Bazley's projection for a perturbed oscillator in two dimensions

(a) A particle in two dimensions has H = −∇² + V with V = V₀ + P, V₀ = 4r² and P = 6/(r² + 1)² (ħ²/2m = 1). E₀ is its lowest energy with angular momentum ℓ = 1. Bound E₀ from below using only matrix elements of 1/P.
(b) As in (a), with P = 12/(r² + 1)².

Bounds are rounded outwards (lower ones down, upper ones up). Gaps and percentages come from the rounded numbers as printed.

(a) Writing ψ = re^(iθ)f(r) makes f a radial function in 4 dimensions, with ∇²f = f″ + 3f′/r and weight r³.

With V₀ alone the levels are eₙ = 2(4n + 4), so E₀ ≥ 8. As P > 0, Cauchy–Schwarz gives P ≥ Σ|φᵢ⟩(M⁻¹)ᵢⱼ⟨φⱼ| over the first few eigenfunctions, with Mᵢⱼ = (φᵢ, φⱼ/P). This leaves all other levels unmoved. Here 1/P = r⁴/6 + r²/3 + 1/6. In units of ‖φ₀‖², integrals are averages over e^(−2r²), with ⟨rⁿ⁺²⟩/⟨rⁿ⟩ = (n + 4)/4.

Start with φ₀ = e^(−r²):
  M₀₀ = ⟨1/6 + r²/3 + r⁴/6⟩ = 1/6 + 1/3 + 1/4 = 3/4
The lowest level moves to 8 + 4/3 = 28/3, which is under e₁ = 16 and so bounds E₀.

Add φ₁ = (1 − r²)e^(−r²), of energy 16 and squared norm 1/2:
  M₀₁ = ⟨1/6 + r²/6 − r⁴/6 − r⁶/6⟩ = 1/6 + 1/6 − 1/4 − 1/2 = −5/12
  M₁₁ = ⟨1/6 − r⁴/3 + r⁸/6⟩ = 1/6 − 1/2 + 5/4 = 11/12
On this span the operator is diag(e) + M⁻¹diag(‖φ‖²) = [[362/37, 15/37], [30/37, 619/37]]. Its characteristic equation 37E² − 981E + 6044 = 0 has no root below 9.73, which is under e₂ = 24 and so bounds E₀.

Add φ₂ = (1 − 2r² + 2r⁴/3)e^(−r²), of energy 24 and squared norm 1/3:
  M₀₂ = ⟨1/6 − 7r⁴/18 − r⁶/9 + r⁸/9⟩ = 1/6 − 7/12 − 1/3 + 5/6 = 1/12
  M₁₂ = ⟨1/6 − r²/6 − 7r⁴/18 + 5r⁶/18 + 2r⁸/9 − r¹⁰/9⟩ = 1/6 − 1/6 − 7/12 + 5/6 + 5/3 − 5/2 = −7/12
  M₂₂ = ⟨1/6 − r²/3 − 5r⁴/18 + 2r⁶/3 + 2r⁸/27 − 8r¹⁰/27 + 2r¹²/27⟩ = 1/6 − 1/3 − 5/12 + 2 + 5/9 − 20/3 + 35/6 = 41/36
On this span the operator is diag(e) + M⁻¹diag(‖φ‖²) = [[586/59, 69/118, 9/59], [69/59, 8101/472, 87/236], [27/59, 261/472, 5775/236]]. Its characteristic equation 472E³ − 24339E² + 392960E − 1959576 = 0 has no root below 9.835, which is under e₃ = 32 and so bounds E₀.

Upper bound. Take f = (1 + r²)φ with φ = e^(−5r²/4), where the prefactor cancels the denominator of P. Averaging over the normalized φ², ⟨rⁿ⁺²⟩/⟨rⁿ⟩ = (n + 4)/5, so ⟨r²⟩ = 4/5, ⟨r⁴⟩ = 24/25 and ⟨r⁶⟩ = 192/125. Then
  norm = ⟨r⁴ + 2r² + 1⟩ = 24/25 + 8/5 + 1 = 89/25
  kinetic = ⟨25r⁶/4 + 5r⁴/2 + r²/4⟩ = 48/5 + 12/5 + 1/5 = 61/5
  potential = ⟨4r⁶ + 8r⁴ + 4r² + 6⟩ = 768/125 + 192/25 + 16/5 + 6 = 2878/125
and E₀ ≤ (61/5 + 2878/125)/(89/25) = 4403/445 < 9.895.

So 9.835 ≤ E₀ ≤ 9.895, a gap of 3.2% of the shift that P causes (1.87). Numerically (uncertified) E₀ ≈ 9.8741. On the same scale the lower bounds 8.000, 9.333, 9.730 and 9.835 miss it by 100%, 29%, 7.7% and 2.1%, and the upper by 1.1%.

(b) With V₀ alone the levels are eₙ = 2(4n + 4), so E₀ ≥ 8. Here 1/P = r⁴/12 + r²/6 + 1/12.

Start with φ₀ = e^(−r²):
  M₀₀ = ⟨1/12 + r²/6 + r⁴/12⟩ = 1/12 + 1/6 + 1/8 = 3/8
The lowest level moves to 8 + 8/3 = 32/3, which is under e₁ = 16 and so bounds E₀.

Add φ₁ = (1 − r²)e^(−r²), of energy 16 and squared norm 1/2:
  M₀₁ = ⟨1/12 + r²/12 − r⁴/12 − r⁶/12⟩ = 1/12 + 1/12 − 1/8 − 1/4 = −5/24
  M₁₁ = ⟨1/12 − r⁴/6 + r⁸/12⟩ = 1/12 − 1/4 + 5/8 = 11/24
On this span the operator is diag(e) + M⁻¹diag(‖φ‖²) = [[428/37, 30/37], [60/37, 646/37]]. Its characteristic equation 37E² − 1074E + 7424 = 0 has no root below 11.35, which is under e₂ = 24 and so bounds E₀.

Add φ₂ = (1 − 2r² + 2r⁴/3)e^(−r²), of energy 24 and squared norm 1/3:
  M₀₂ = ⟨1/12 − 7r⁴/36 − r⁶/18 + r⁸/18⟩ = 1/12 − 7/24 − 1/6 + 5/12 = 1/24
  M₁₂ = ⟨1/12 − r²/12 − 7r⁴/36 + 5r⁶/36 + r⁸/9 − r¹⁰/18⟩ = 1/12 − 1/12 − 7/24 + 5/12 + 5/6 − 5/4 = −7/24
  M₂₂ = ⟨1/12 − r²/6 − 5r⁴/36 + r⁶/3 + r⁸/27 − 4r¹⁰/27 + r¹²/27⟩ = 1/12 − 1/6 − 5/24 + 1 + 5/18 − 10/3 + 35/12 = 41/72
On this span the operator is diag(e) + M⁻¹diag(‖φ‖²) = [[700/59, 69/59, 18/59], [138/59, 4325/236, 87/118], [54/59, 261/236, 2943/118]]. Its characteristic equation 236E³ − 13011E² + 228112E − 1260576 = 0 has no root below 11.458, which is under e₃ = 32 and so bounds E₀.

Upper bound. Take f = (1 + r²)φ with φ = e^(−9r²/8), where the prefactor cancels the denominator of P. Averaging over the normalized φ², ⟨rⁿ⁺²⟩/⟨rⁿ⟩ = 2(n + 4)/9, so ⟨r²⟩ = 8/9, ⟨r⁴⟩ = 32/27 and ⟨r⁶⟩ = 512/243. Then
  norm = ⟨r⁴ + 2r² + 1⟩ = 32/27 + 16/9 + 1 = 107/27
  kinetic = ⟨81r⁶/16 + 9r⁴/8 + r²/16⟩ = 32/3 + 4/3 + 1/18 = 217/18
  potential = ⟨4r⁶ + 8r⁴ + 4r² + 12⟩ = 2048/243 + 256/27 + 32/9 + 12 = 8132/243
and E₀ ≤ (217/18 + 8132/243)/(107/27) = 22123/1926 < 11.4866.

So 11.4580 ≤ E₀ ≤ 11.4866, a gap of 0.82% of the shift that P causes (3.48). Numerically (uncertified) E₀ ≈ 11.48402. On the same scale the lower bounds 8.0000, 10.6666, 11.3500 and 11.4580 miss it by 100%, 23%, 3.9% and 0.75%, and the upper by 0.074%.